Bounding an observable with 2-RDM conditions: 6 electrons in 5 orbitals of fluoroacetylene with its C1–H bond stretched to 2.05 Å

Fluoroacetylene (C₂HF, SMILES C#CF, with its heavy atoms numbered from the left), with its C1–H bond stretched from 1.05 to 2.05 Å. Bond lengths in Å: C1–C2 1.19. We keep 6 electrons in 5 localized RHF/6-31G* orbitals, and freeze the other 16. Filled in the mean field: 1 = p(F), 2 = σ(C1–H), 3 = π(C1–C2). Empty: 4 = σ*(C1–H), 5 = π*(C1–C2).

H = Σ h_pq E_pq + ½ Σ (pq|rs)(E_pq E_rs − δ_qr E_ps), where E_pq = a_p†a_q + b_p†b_q, and a and b annihilate up and down electrons. Our bounds are for this finite model, defined by these rounded integrals, with h_pq = h_qp, (pq|rs) = (qp|rs) = (rs|pq) and all others zero. All energies are in millihartree.
h11 = −2468, h22 = −1939, h33 = −2116, h44 = −1633, h55 = −1791, h13 = −72, h15 = −22, h24 = −311, h35 = −4
(11|11) = 886, (11|22) = 158, (11|33) = 279, (11|44) = 147, (11|55) = 325, (22|22) = 490, (22|33) = 325, (22|44) = 482, (22|55) = 342, (33|33) = 500, (33|44) = 295, (33|55) = 493, (44|44) = 542, (44|55) = 309, (55|55) = 515
(12|12) = 1, (13|13) = 5, (15|15) = 30, (23|23) = 17, (24|24) = 170, (25|25) = 30, (34|34) = 11, (35|35) = 135, (45|45) = 19
(11|13) = 14, (11|15) = 113, (11|24) = 33, (11|35) = −77, (22|13) = −16, (22|15) = −26, (22|24) = 45, (22|35) = 92, (33|13) = −4, (33|15) = −32, (33|24) = 107, (33|35) = −4, (44|13) = −14, (44|15) = −23, (44|24) = −35, (44|35) = 80, (55|13) = −1, (55|15) = −28, (55|24) = 117, (55|35) = −9
(12|23) = −3, (12|25) = −4, (12|34) = −2, (12|45) = −3, (13|24) = −7, (13|35) = −22, (14|23) = −2, (14|25) = −3, (14|34) = −2, (14|45) = −2, (15|24) = −11, (15|35) = −8, (23|25) = 20, (23|34) = 13, (23|45) = 16, (24|35) = 43, (25|34) = 15, (25|45) = 23, (34|45) = 13

We want two-sided bounds on A = E51, the one-electron density matrix element between p(F) and π*(C1–C2), in the lowest singlet. Which conditions matter for it? The variational 2-RDM (two-electron reduced density matrix) lower bound, or bootstrap, is a semidefinite program. Its unknowns are the one- and two-body moments (expectation values), and it minimizes ⟨H⟩ under conditions that the true state meets. The moments that it finds, the minimizer, need not be those of any state. They can be taken real, and averaged over spin rotations and the changes of orbitals' signs that leave H unchanged. We start with the sum rules ⟨N⟩ = 6, ⟨E_pq N⟩ = 6⟨E_pq⟩ and ⟨S²⟩ = 0, and with ⟨O†O⟩ ≥ 0 for every O that removes two electrons (the P condition), adds two (Q) or moves one (G). To bound A, we minimize ⟨A⟩ or ⟨−A⟩ instead, with the ceiling ⟨H⟩ ≤ −8249.40, which is just above the energy of CI in the configurations 22200, 20220, 22002, 21111, 21210, 20022, 12102, 11211, 02202, 20202, 21012 and 10122. We build several such CI states with the help of the exact eigenvector, and pick one with a small error. At each step we try further conditions, going on to larger ones, up to a limit, if none gains much. We shortlist them by their results, and from that list keep the cheapest that narrows the range at least nine tenths as much as the best. Tables also give the gain in the energy bound.

For orbital 1, say, α1 = a1†a1, β1 = b1†b1, α1′ = 1 − α1, n1 = E11, m1 = 2 − n1, S1 is its spin, and z1, s1 and d1 project on zero, single and double occupation. A configuration lists the number of electrons in each orbital. We compare with a trial state, here the lowest singlet eigenvector, at −8249.602. Its main configurations, with their weights rounded down, are 22200 87.3%, 20220 8.4%, 22002 2.1%, 21111 0.87%, 21210 0.59%, 20022 0.25%. Numbers are computed in floating point unless they are called proved. Proved bounds are rounded outwards. Unproved energies and gains can be off by 1 in their last digit, as we round them so that they add up. Working uses the printed numbers, an expectation value given without working uses the unrounded moments, and a 0 may be a small number rounded.

The trial state has ⟨A⟩ = −0.0085. Adding λA to H, made Hermitian, would change its energy by λ⟨A⟩ − ½χλ² to second order, with χ = 1.23 per hartree. So actual states with a small extra energy g can shift ⟨A⟩ by about √(2χg). P, Q and G bound the energy by −8253.079, which is g = 3.679 below the ceiling, and that suggests a range of ±0.0951. Diagonalizing H + λA for all λ shows that actual singlet states within that g shift it by −0.0945 and +0.0959 at most.

Step 1. The range is −0.1026 to 0.0875, a width of 0.1901. We always look at the end that is further from the trial state's value. Here that is the upper end, the minimizer of ⟨−A⟩. We show a few of the moments, rounded, in units of 10⁻⁴. We mostly pick ones that differ a lot from the trial state's, or that A or a test below depends on.
moment | meaning | trial state | minimizer
m2m3 | holes in σ(C1–H) times holes in π(C1–C2) | 194 | 366
m2n4 | holes in σ(C1–H) times electrons in σ*(C1–H) | 3658 | 3749
m3n4 | holes in π(C1–C2) times electrons in σ*(C1–H) | 197 | 401
n4n5 | electrons in σ*(C1–H) times electrons in π*(C1–C2) | 202 | 385
E51 | an electron from p(F) to π*(C1–C2) | −85 | 875
E53² | a pair from π(C1–C2) to π*(C1–C2) | −3082 | −3336
E51n4 | an electron from p(F) to π*(C1–C2), times electrons in σ*(C1–H) | −27 | 147
Against the trial state, the minimizer changes the terms of H that move no electrons by +6.81. Among the others, it saves most on moving a pair from π(C1–C2) to π*(C1–C2) (−3.42), then a pair from σ(C1–H) to π*(C1–C2) (−1.43), then a pair from σ(C1–H) to σ*(C1–H) (−1.32).

In the first two steps we search separately for broken equations ⟨[H, E_pq]⟩ = 0, and may reserve a numbered test for one of them, even if other kinds of test promise more. To find the other numbered tests, we scan thousands of simple inequalities at the minimizer, and pick a few that it breaks, favouring short ones with a large estimated gain.

(1) An eigenstate's energy doesn't change to first order when π*(C1–C2) is rotated into p(F), so ⟨[H, E15]⟩ = 0. We write out the commutator's largest terms, with the moments as plain numbers, and add the others last.
⟨[H, E15]⟩ = ⟨−813 E51 − 48 m2 + 44 n4 − 22 E53² − 42 m3 + 21 m3n5 + 184 E51m2 + …⟩ = −813(0.0875) − 48(0.1911) + 44(0.1962) − 22(−0.3336) − 42(0.0697) + 21(0.1283) + 184(0.0141) + (−11.64) ≈ −73.62, which is impossible.

(2) X = n4 − m2, the electrons in σ(C1–H) and σ*(C1–H) less 2, takes integer values, so X² ≥ X.
⟨X⟩ = ⟨n4 − m2⟩ = 1962 − 1911 = 51
⟨X²⟩ = ⟨m2 + n4 + 2 z2 + 2 d4 − 2 m2n4⟩ = 1911 + 1962 + 2(915) + 2(910) − 2(3749) = 25
⟨½X(X − 1)⟩ = ½(25) − ½(51) = −13, which is impossible. The trial state gives 6.2.

Erdahl's T2 condition is ⟨O†O + OO†⟩ ≥ 0 for any sum O of products of a creator followed by two annihilators. The three-body terms cancel.
(3) This tests the amplitude for moving two electrons from π(C1–C2) and σ*(C1–H) to σ(C1–H) and π*(C1–C2) with the T2 operators u = E32a4, v = E54a2 and w = E54a4, writing (u,v) for ⟨u†v + vu†⟩.
(u,u) = ⟨m2 − ½ m2m3 − ½ m2n4 + ½ m3n4 − 2 S2·S3⟩ = 1911 − ½(366) − ½(3749) + ½(401) − 2(−29) = 112
(v,v) = ⟨n4 − ½ m2n4 + ½ m2n5 − ½ n4n5 − 2 S4·S5⟩ = 1962 − ½(3749) + ½(374) − ½(385) − 2(−33) = 148
(w,w) = ⟨½ n5 + d4 − ½ n4n5⟩ = ½(699) + 910 − ½(385) = 1067
(u,v) = ⟨−½ E52E23 − ½ E43E54⟩ = −½(−61) − ½(43) = 9
(u,w) = ⟨½ E23E54⟩ = ½(−944) = −472
(v,w) = ⟨½ E42n4 − ½ E42n5 − ½ E52E45⟩ = ½(327) − ½(−45) − ½(15) = 178.5
For O = 2u − v + w, (O,O) = 4(112) + 148 + 1067 − 4(9) + 4(−472) − 2(178.5) = −618, which is impossible. The trial state gives 137.

T1 is like T2, but for products of three annihilators. Braces limit O to some orbitals. Doublet or quartet limits O to that spin. We can ask that a few orbitals have a positive reduced density matrix, with only the electron numbers and spins that the other orbitals can complete. Its higher moments are new unknowns, shared with any other condition on those orbitals. The Brillouin conditions are ⟨[H, E_pq]⟩ = 0, which holds in any eigenstate.
A condition's cost is its number of Lagrange multipliers: one for an equation or inequality, and r(r + 1)/2 for each spin block with r rows, which makes 1000 for P, Q and G.
To search for good orbitals for a type of condition, we estimate the gains of many choices for the end that we look at, solve with up to three of the most promising, and list the best for that end. Other candidates may just take the orbitals of a numbered test. In all we solve with 17 conditions, and list 9.
condition | cost | energy gain | least ⟨A⟩ | greatest ⟨A⟩ | width
(3) alone | 1 | 0.805 | −0.0924 | 0.0770 | 0.1694
(1) alone | 1 | 0.000 | −0.0296 | 0.0122 | 0.0418
(3) with any coefficients | 6 | 0.881 | −0.0914 | 0.0759 | 0.1673
Brillouin conditions | 10 | 0.000 | −0.0242 | 0.0059 | 0.0301
quartet T1 on {1,2,3,4} | 10 | 0.000 | −0.1026 | 0.0875 | 0.1901
density matrix of {2,4} | 15 | 0.204 | −0.0997 | 0.0853 | 0.1850
T1 on {2,4,5} | 37 | 0.587 | −0.0958 | 0.0789 | 0.1747
T2 on {1,2} | 39 | 0.000 | −0.1026 | 0.0875 | 0.1901
density matrix of {2,4,5} | 91 | 1.417 | −0.0842 | 0.0667 | 0.1509
The Brillouin conditions close 0% of the energy gap, but 84% of the range. We keep (1) alone.

Step 2. We look at the lower end, the minimizer of ⟨A⟩.
moment | meaning | trial state | minimizer
d5 | π*(C1–C2) doubly occupied | 258 | 303
m1 | holes in p(F) | 17 | 101
E31 | an electron from p(F) to π(C1–C2) | 85 | 193
E42 | an electron from σ(C1–H) to σ*(C1–H) | −722 | −887
E51 | an electron from p(F) to π*(C1–C2) | −85 | −296

(4) An eigenstate's energy doesn't change to first order when π(C1–C2) is rotated into p(F), so ⟨[H, E13]⟩ = 0.
⟨[H, E13]⟩ = ⟨−105 E51E53 + 91 m3 − 284 E31 − 168 E31n5 − 43 E51E42 − 8 E53² + 211 m3E31 + …⟩ = −105(0.0636) + 91(0.0654) − 284(0.0193) − 168(0.0322) − 43(0.0659) − 8(−0.3048) + 211(0.0108) + 0.44 ≈ −9.29, which is impossible.

(5) An odd number of electrons in σ*(C1–H) leaves a net spin. With Y = n4 − 1 and T = S4 + 2 S5, Y + 2Tz is odd, so its square is at least 1, and averaging over rotations gives 3Y² + 4T² ≥ 3.
⟨Y²⟩ = ⟨1 − n4 + 2 d4⟩ = 10000 − 2070 + 2(907) = 9744
⟨T²⟩ = ⟨¾ s4 + 3 s5 + 4 S4·S5⟩ = ¾(256) + 3(58) + 4(−58) = 134
⟨3Y² + 4T² − 3⟩ = 3(9744) + 4(134) − 30000 = −232, which is impossible. The trial state gives 16.9.

Three sets in braces give the orbitals for each of O's three factors. The stability condition is ⟨[O†, [H, O]]⟩ ≥ 0 for every combination O of the E_pq, which keeps N and S and so can't lower the energy.
We solve with 15 conditions, and list 9.
condition | cost | energy gain | least ⟨A⟩ | greatest ⟨A⟩ | width
(4) alone | 1 | 0.000 | −0.0263 | 0.0076 | 0.0339
(5) alone | 1 | 0.210 | −0.0293 | 0.0121 | 0.0414
Brillouin conditions | 10 | 0.000 | −0.0242 | 0.0059 | 0.0301
(5) for every choice of orbitals | 20 | 0.210 | −0.0293 | 0.0121 | 0.0414
T1 on {2,4,5} | 37 | 0.587 | −0.0286 | 0.0100 | 0.0386
T1 on {4}{4,5}{1,2,3} | 51 | 1.637 | −0.0251 | 0.0064 | 0.0315
density matrix of {2,4,5} | 91 | 1.417 | −0.0257 | 0.0072 | 0.0329
doublet T1 on {2,4,5}{2,4,5}{3,4,5} | 153 | 2.820 | −0.0213 | −0.0002 | 0.0211
stability condition | 325 | 0.000 | −0.0296 | 0.0096 | 0.0392
We keep doublet T1 on {2,4,5}{2,4,5}{3,4,5}.

Step 3. We look at the lower end, the minimizer of ⟨A⟩.
moment | meaning | trial state | minimizer
m1 | holes in p(F) | 17 | 58
m1n5 | holes in p(F) times electrons in π*(C1–C2) | 28 | 95
E51 | an electron from p(F) to π*(C1–C2) | −85 | −213
E51² | a pair from p(F) to π*(C1–C2) | −294 | −673
E31n5 | an electron from p(F) to π(C1–C2), times electrons in π*(C1–C2) | 150 | 216

(6) This tests the amplitude for moving an electron from p(F) to π(C1–C2) with the T1 operators u = a3b3a5, v = a1b3a5 and w = a2b2a5.
(u,u) = ⟨α3β3α5 + α3′β3′α5′⟩ = ⟨½ n5 + z3 − ½ m3n5⟩ = 12
(v,v) = ⟨α1β3α5 + α1′β3′α5′⟩ = ⟨½ n5 + ¼ m1m3 − ¼ m1n5 − ¼ m3n5 − ⅓ S1·S3 + ⅓ S1·S5 − ⅓ S3·S5⟩ = 22
(w,w) = ⟨α2β2α5 + α2′β2′α5′⟩ = ⟨½ n5 + z2 − ½ m2n5⟩ = 1091
(u,v) = ⟨−a3†a1β3′ + a3†a1α5⟩ = ⟨−½ m3E31 + ⅙ E31n5 − ⅙ E51E35⟩ = 17
(u,w) = ⟨a3†b3†b2a2⟩ = ⟨½ E32²⟩ = 79
(v,w) = ⟨a1†b3†b2a2⟩ = ⟨½ E12E32⟩ = −41
For O = 12u − 9v − w, (O,O) = 144(12) + 81(22) + 1091 − 216(17) − 24(79) + 18(−41) = −1705, which is impossible. The trial state gives 1426.

T2′ extends T2 by letting each of its two squares add its own single annihilators, on any of the same orbitals, to O. A triangle inequality says that the probabilities of an occupation pattern on three spin orbitals and of its opposite have a nonnegative sum.
We solve with 12 conditions, and list 6.
condition | cost | energy gain | least ⟨A⟩ | greatest ⟨A⟩ | width
Brillouin conditions | 10 | 0.003 | −0.0184 | −0.0027 | 0.0157
quartet T2 on {2,3,4} | 45 | 0.012 | −0.0211 | −0.0003 | 0.0208
(6) for every choice of orbitals | 120 | 0.000 | −0.0209 | −0.0002 | 0.0207
quartet T2 on {2,4,5}†{2,4}{1,3,4,5} | 231 | 0.142 | −0.0187 | −0.0003 | 0.0184
all triangle inequalities | 240 | 0.000 | −0.0213 | −0.0002 | 0.0211
T2′ on {1,3,5}†{2,4}{2,4} | 259 | 0.019 | −0.0201 | −0.0002 | 0.0199
We keep the Brillouin conditions.

Step 4. We look at the lower end, the minimizer of ⟨A⟩. The unit is now 10⁻⁵.
moment | meaning | trial state | minimizer
m1 | holes in p(F) | 165 | 488
n5 | electrons in π*(C1–C2) | 6079 | 5958
m2n5 | holes in σ(C1–H) times electrons in π*(C1–C2) | 2089 | 1841
E51 | an electron from p(F) to π*(C1–C2) | −847 | −1836
E51² | a pair from p(F) to π*(C1–C2) | −2943 | −7061

(7) This tests the amplitude for moving a pair from σ(C1–H) to π(C1–C2) with the T2 operators u = E25a3, v = E23a5 and w = E35a2.
(u,u) = ⟨m3 − ½ m2m3 + ½ m2n5 − ½ m3n5 − 2 S2·S5⟩ = 572
(v,v) = ⟨m3 − ½ m2m3 + ½ m2n5 − ½ m3n5 − 2 S2·S3⟩ = 1977
(w,w) = ⟨m2 − ½ m2m3 − ½ m2n5 + ½ m3n5 − 2 S3·S5⟩ = 22797
(u,v) = ⟨−½ m3 + ¼ m2m3 − ¼ m2n5 + ¼ m3n5 + S2·S3 + S2·S5 − S3·S5⟩ = −1047
(u,w) = ⟨−½ E32²⟩ = −821
(v,w) = ⟨−½ E32²⟩ = −821
For O = 20u + 11v + w, (O,O) = 400(572) + 121(1977) + 22797 + 440(−1047) + 40(−821) + 22(−821) = −20768, which is impossible. The trial state gives 22669.

(8) This tests the spins and occupations of p(F), σ*(C1–H) and π*(C1–C2) with the T2 operators u = b5†a4a5, v = b1†a1a4 and w = b5†a2a5.
(u,u) = ⟨α4α5β5′ + α4′α5′β5⟩ = ⟨½ n5 − d5 + ⅔ S4·S5⟩ = ½(5958) − 2534 + ⅔(−668) ≈ −0.3, which is already impossible
(v,v) = ⟨α1β1′α4 + α1′β1α4′⟩ = ⟨½ m1 − z1 + ⅔ S1·S4⟩ = ½(488) − 152 + ⅔(29) ≈ 111
(w,w) = ⟨α2α5β5′ + α2′α5′β5⟩ = ⟨½ n5 − d5 + ⅔ S2·S5⟩ = ½(5958) − 2534 + ⅔(9) = 451
(u,v) = ⟨a1†b5†b1a5⟩ = ⟨−⅔ S1·S5⟩ = −⅔(−75) = 50
(u,w) = ⟨a4†a2α5 − a4†a2β5⟩ = ⟨−⅙ E42n5 − ⅓ E52E45⟩ = −⅙(−392) − ⅓(71) ≈ 42
(v,w) = 0
For O = 10u − 4v − w, (O,O) = 100(−0.3) + 16(111) + 451 − 80(50) − 20(42) + 8(0) = −2643, which is impossible. The trial state gives 962.

We solve with 15 conditions, and list 10.
condition | cost | energy gain | least ⟨A⟩ | greatest ⟨A⟩ | width
(8) alone | 1 | 0.013 | −0.0179 | −0.0027 | 0.0152
(7) with any coefficients | 6 | 0.000 | −0.0183 | −0.0027 | 0.0156
density matrix of {2,3,5} | 91 | 0.025 | −0.0177 | −0.0027 | 0.0150
density matrix of {1,3,5} | 91 | 0.088 | −0.0167 | −0.0028 | 0.0139
(8) for every choice of orbitals | 120 | 0.013 | −0.0179 | −0.0027 | 0.0152
density matrices of {1,3,5}, {1,4,5}, {2,3,5} and {2,4,5} | 364 | 0.183 | −0.0159 | −0.0034 | 0.0125
doublet T1 on {3,5}{1,2,3}{2,3,4,5} | 378 | 0.256 | −0.0162 | −0.0037 | 0.0125
quartet T2 on {2,4,5}†{1,3,4,5}{2,3,4,5} | 465 | 0.185 | −0.0157 | −0.0030 | 0.0127
density matrix of {2,3,4,5} | 475 | 0.562 | −0.0130 | −0.0051 | 0.0079
all of T1 | 875 | 0.380 | −0.0145 | −0.0040 | 0.0105
We keep the density matrix of {2,3,4,5}.

For comparison, we add whole conditions to P, Q and G in place of ours.
condition | cost | energy gap | width | width with the Brillouin conditions too
all of T1 | 875 | 0.274 | 0.0686 | 0.0105
all of T2′ | 10455 | 0.040 | 0.0489 | 0.0071

For the conditions that we kept, the Lagrange multipliers write A and −A as constants plus terms with nonnegative expectation values (sum-of-squares certificates, too long to print). Rounding them and the trial state, checking in exact arithmetic and rounding the result outwards proves −0.0130 ≤ ⟨A⟩ ≤ −0.0050.